Barta and Temple with polynomials for a quadratic potential in a disc

(a) A particle in the unit disc, with ψ = 0 on the boundary, has H = −∇² + V with V = −2r² (ħ²/2m = 1). E₀ is its lowest energy. Enclose E₀.
(b) As in (a), with V = −4r².
(c) As in (a), with V = −20r².

Bounds are rounded outwards (lower ones down, upper ones up), the second level without V is rounded down, and energy variances are rounded up. Gaps and percentages come from the rounded numbers as printed.

(a) The ground state has no node, so work among radial states. Here ∇²ψ = ψ″ + ψ′/r, with weight r.

If ψ > 0 inside, Barta's inequality gives E₀ ≥ inf U, where U = Hψ/ψ.

For ψ = (1 − r²)(1 − r²/3) = 1 − 4r²/3 + r⁴/3, Hψ = 16/3 − 22r²/3 + 8r⁴/3 − 2r⁶/3, and
  (3 − r²)(U − 85/16) = 1/16 − 11r²/16 + 2r⁴ = 2(r² − 11/64)² + 7/2048 ≥ 0
so E₀ ≥ 85/16 = 5.3125.

Without V the second level of this sector is j² > 30, with j the second zero of the Bessel function of order 0. As
  V + 2 = 2 − 2r² = 2(1 − r²) ≥ 0
H's second level is E₁ ≥ 30 − 2 = 28 = ρ. If E₁ ≥ ρ, then (H − E₀)(H − ρ) ≥ 0, so a state of mean energy η < ρ and variance σ² gives Temple's bounds η − σ²/(ρ − η) ≤ E₀ ≤ η.

For ψ = 1 − 4r²/3 + r⁴/3, (H − 5)ψ = 1/3 − 2r²/3 + r⁴ − 2r⁶/3. Averaging over the normalized measure, ⟨rⁿ⟩ = 2/(n + 2). Then
  ‖ψ‖² = ⟨1 − 8r²/3 + 22r⁴/9 − 8r⁶/9 + r⁸/9⟩ = 1 − 4/3 + 22/27 − 2/9 + 1/45 = 38/135
  (ψ, (H − 5)ψ) = ⟨1/3 − 10r²/9 + 2r⁴ − 20r⁶/9 + 11r⁸/9 − 2r¹⁰/9⟩ = 1/3 − 5/9 + 2/3 − 5/9 + 11/45 − 1/27 = 13/135
  ‖(H − 5)ψ‖² = ⟨1/9 − 4r²/9 + 10r⁴/9 − 16r⁶/9 + 17r⁸/9 − 4r¹⁰/3 + 4r¹²/9⟩ = 1/9 − 2/9 + 10/27 − 4/9 + 17/45 − 2/9 + 4/63 = 32/945
so η = 5 + (13/135)/(38/135) = 203/38 and σ² = (32/945)/(38/135) − (13/38)² = 33/10108. Thus E₀ ≥ 203/38 − (33/10108)/(28 − 203/38) = 10732/2009 > 5.341961.

So 5.341961 ≤ E₀ ≤ 5.342106, a gap of 0.0025% of the kinetic energy (5.79). Numerically (uncertified) E₀ ≈ 5.3420287. On the same scale the lower bounds 5.312500 and 5.341961 miss it by 0.51% and 0.0012%, and the upper by 0.0013%.

(b) For ψ = (1 − r²)(1 − r²/4) = 1 − 5r²/4 + r⁴/4, Hψ = 5 − 8r² + 5r⁴ − r⁶, and
  (2 − r)(1 − r)(1 + r)(2 + r)(U − 37/8) = 3/2 − 71r²/8 + 123r⁴/8 − 4r⁶ = (r² − 1/3)²(305/24 − 4r²) + 19/216 + r²/24 ≥ 0
so E₀ ≥ 37/8 = 4.625.

For ψ = (1 − r²)(1 − 9r²/40 − 13r⁴/200) = 1 − 49r²/40 + 4r⁴/25 + 13r⁶/200, Hψ = 49/10 − 164r²/25 + 64r⁴/25 − 16r⁶/25 − 13r⁸/50, and
  (200 − 45r² − 13r⁴)(U − 29/6) = 40/3 − 229r²/2 + 1457r⁴/6 + 52r⁶ = (r² − 1/4)²(845/6 + 52r²) + 128(r² − 71/384)² + 179/1152 ≥ 0
so E₀ ≥ 29/6 > 4.8333.

As
  V + 4 = 4 − 4r² = 4(1 − r²) ≥ 0
H's second level is E₁ ≥ 30 − 4 = 26 = ρ.

For ψ = 1 − 4r²/3 + r⁴/3, (H − 5)ψ = 1/3 − 8r²/3 + 11r⁴/3 − 4r⁶/3. Averaging over the normalized measure, ⟨rⁿ⟩ = 2/(n + 2). Then
  ‖ψ‖² = ⟨1 − 8r²/3 + 22r⁴/9 − 8r⁶/9 + r⁸/9⟩ = 1 − 4/3 + 22/27 − 2/9 + 1/45 = 38/135
  (ψ, (H − 5)ψ) = ⟨1/3 − 28r²/9 + 22r⁴/3 − 64r⁶/9 + 3r⁸ − 4r¹⁰/9⟩ = 1/3 − 14/9 + 22/9 − 16/9 + 3/5 − 2/27 = −4/135
  ‖(H − 5)ψ‖² = ⟨1/9 − 16r²/9 + 86r⁴/9 − 184r⁶/9 + 185r⁸/9 − 88r¹⁰/9 + 16r¹²/9⟩ = 1/9 − 8/9 + 86/27 − 46/9 + 37/9 − 44/27 + 16/63 = 2/63
so η = 5 + (−4/135)/(38/135) = 93/19 and σ² = (2/63)/(38/135) − (2/19)² = 257/2527. Thus E₀ ≥ 93/19 − (257/2527)/(26 − 93/19) = 13726/2807 > 4.8899.

So 4.8899 ≤ E₀ ≤ 4.8948, a gap of 0.084% of the kinetic energy (5.80). Numerically (uncertified) E₀ ≈ 4.89059. On the same scale the lower bounds 4.6250, 4.8333 and 4.8899 miss it by 4.6%, 0.99% and 0.012%, and the upper by 0.073%.

(c) For ψ = (1 − r²)(1 + r²) = 1 − r⁴, Hψ = 20r⁶ − 4r², and
  (1 − r)(1 + r)(1 + r²)(U + 3/4) = 3/4 − 4r² − 3r⁴/4 + 20r⁶ = (r² − 1/4)²(3 + 20r²) + (25/4)(r² − 3/10)² ≥ 0
so E₀ ≥ −3/4 = −0.75.

For ψ = (1 − r²)(1 + 21r²/25 − 17r⁴/25) = 1 − 4r²/25 − 38r⁴/25 + 17r⁶/25, Hψ = 16/25 + 108r²/25 − 532r⁴/25 + 152r⁶/5 − 68r⁸/5, and
  (1 − r)(1 + r)(25 + 21r² − 17r⁴)(U − 5/8) = 3/8 + 221r²/2 − 2033r⁴/4 + 5995r⁶/8 − 340r⁸ = r²(r² − 1/2)²(9617/26 − 340r²) + (4107/104)r²(r² − 25/37)² + 3/8 ≥ 0
so E₀ ≥ 5/8 = 0.625.

As
  V + 20 = 20 − 20r² = 20(1 − r²) ≥ 0
H's second level is E₁ ≥ 30 − 20 = 10 = ρ.

For ψ = 1 − r²/8 − 13r⁴/8 + 3r⁶/4, (H − 1)ψ = −1/2 + 49r²/8 − 183r⁴/8 + 127r⁶/4 − 15r⁸. Averaging over the normalized measure, ⟨rⁿ⟩ = 2/(n + 2). Then
  ‖ψ‖² = ⟨1 − r²/4 − 207r⁴/64 + 61r⁶/32 + 157r⁸/64 − 39r¹⁰/16 + 9r¹²/16⟩ = 1 − 1/8 − 69/64 + 61/128 + 157/320 − 13/32 + 9/112 = 1963/4480
  (ψ, (H − 1)ψ) = ⟨−1/2 + 99r²/16 − 1461r⁴/64 + 777r⁶/32 + 1459r⁸/64 − 535r¹⁰/8 + 771r¹²/16 − 45r¹⁴/4⟩ = −1/2 + 99/32 − 487/64 + 777/128 + 1459/320 − 535/48 + 771/112 − 45/32 = −727/13440
  ‖(H − 1)ψ‖² = ⟨1/4 − 49r²/8 + 3865r⁴/64 − 9983r⁶/32 + 59341r⁸/64 − 26181r¹⁰/16 + 27109r¹²/16 − 1905r¹⁴/2 + 225r¹⁶⟩ = 1/4 − 49/16 + 3865/192 − 9983/128 + 59341/320 − 8727/32 + 27109/112 − 1905/16 + 25 = 397/13440
so η = 1 + (−727/13440)/(1963/4480) = 5162/5889 and σ² = (397/13440)/(1963/4480) − (727/5889)² < 0.0522. Thus E₀ ≥ 5162/5889 − 0.0522/(10 − 5162/5889) > 0.87082.

So 0.87082 ≤ E₀ ≤ 0.87655, a gap of 0.090% of the kinetic energy (6.37). Numerically (uncertified) E₀ ≈ 0.876125. On the same scale the lower bounds −0.75000, 0.62500 and 0.87082 miss it by 26%, 3.9% and 0.083%, and the upper by 0.0067%.